7 repelling beads joined by 11 springs

Classical beads a to g move in a plane. Each of the springs ab, ad, ag, bc, be, cd, ce, cf, cg, de, ef has the energy r²/2, and each of the 21 pairs of beads adds −ln r, r being their distance. Springs can cross. Enclose the lowest energy E₀.

Bounds are rounded outwards (lower ones down, upper ones up), the best c down, and energies in other dimensions up. Unless stated otherwise, gaps come from the printed bounds, and shares of the gap are rounded so that they add up.

For any w > 0, −ln r ≥ m(w) − wr²/2 with m = (1 + ln w)/2, and equality at w = 1/r². Giving each pair a weight w leaves Σ m(w) plus a quadratic form in the positions, with the matrix Ω = L − L(w), where L is the springs' graph Laplacian and L(w) that of the weights. So Ω ⪰ 0 proves E₀ ≥ Σ m(w).

Equal weights. The degrees are 3, 3, 5, 3, 4, 2, 2, and det(λ − L) = λ(λ − 3)(λ⁵ − 19λ⁴ + 136λ³ − 454λ² + 701λ − 399). Its lowest nonzero root, 1.4516, must cover the eigenvalue 7w of L(w), so w = 0.2073 (rounded down) and E₀ ≥ −6.03.

Paths. There are 11, 9, 1 pairs at graph distances D = 1, 2, 3. Try w = c/D². By Cauchy–Schwarz a pair's r² is at most D times the sum of r² along a shortest path, so it loads each spring there by c/D, shared equally among such paths. The loads, divided by c, are
cg: 1 + (10/3)/2 + (1/5)/3 = 2.7333
cf: 1 + 2/2 + (3/5)/3 = 2.2
ab ad: 1 + (5/3)/2 + (2/5)/3 = 1.9667
bc cd: 1 + (5/3)/2 + (1/5)/3 = 1.9
ag be de: 1 + (4/3)/2 + (1/5)/3 = 1.7333
ef: 1 + 1/2 + (2/5)/3 = 1.6333
ce: 1 + 1/2 = 1.5
Loads up to 1 keep Ω ⪰ 0, so c ≈ 0.3659. The unrounded c gives m ≈ −0.0028, −0.6959, −1.1014 and E₀ ≥ −7.40. Testing Ω directly allows c = 0.5381, for −3.35.

Free weights. E is convex in the Gram matrix of the beads, so its minimum in 6 dimensions is easy to find, and its unrounded distances give the best w, here rounded down.
pairs | D | r | w | m | r in 2D
ab ad | 1 | 1.433 | 0.487 | 0.1403 | 1.15–1.58
ag | 1 | 1.283 | 0.607 | 0.2504 | 1.34
bc cd | 1 | 1.255 | 0.635 | 0.2729 | 0.88–1.51
be de | 1 | 1.362 | 0.538 | 0.1901 | 1.27–1.42
ce | 1 | 1.018 | 0.965 | 0.4822 | 0.98
cf | 1 | 1.596 | 0.392 | 0.0318 | 1.57
cg | 1 | 1.799 | 0.308 | −0.0888 | 1.92
ef | 1 | 1.254 | 0.636 | 0.2737 | 1.26
ac | 2 | 1.800 | 0.308 | −0.0888 | 2.01
ae | 2 | 2.350 | 0.181 | −0.3546 | 2.49
bd | 2 | 1.462 | 0.468 | 0.1204 | 1.04
bf df | 2 | 2.402 | 0.173 | −0.3772 | 2.39–2.52
bg dg | 2 | 2.089 | 0.229 | −0.2370 | 1.49–2.46
eg | 2 | 2.738 | 0.133 | −0.5087 | 2.79
fg | 2 | 3.324 | 0.0904 | −0.7018 | 3.44
af | 3 | 3.352 | 0.0889 | −0.7101 | 3.54
Ω has the diagonal 0.841, 0.47, 1.757, 0.47, 1.009, 0.447, 0.404, and exact elimination finds only the positive pivots 0.841, 0.157, 1.44, 0.004, 0.005, 0.002. So E₀ ≥ −1.32. Weights of 14 digits (<0.01 s) give −1.31, and with the best of 150 descents in 2D,
−1.31 ≤ E₀ ≤ −0.85.

Relative to the spring energy, which the virial theorem fixes at 10.5, the gap is 49% with equal weights, 62% with paths, 24% with the best c and 4.4% with free weights. The relaxed optimum spans 3 dimensions (numerically), with Σx² = 8.50, 2.14, 1.07 along its principal axes. The trial has Σx² = 9.40, 2.70. Of the gap, from unrounded values, 1.9% is the quadratic form Ω, and the tangents lose 98.1%, led by the rows of bc (30.4%), bg (27.2%) and bd (20.2%). The best energies found in 1D (1.12) and in 3D (−1.30) obey the same bound.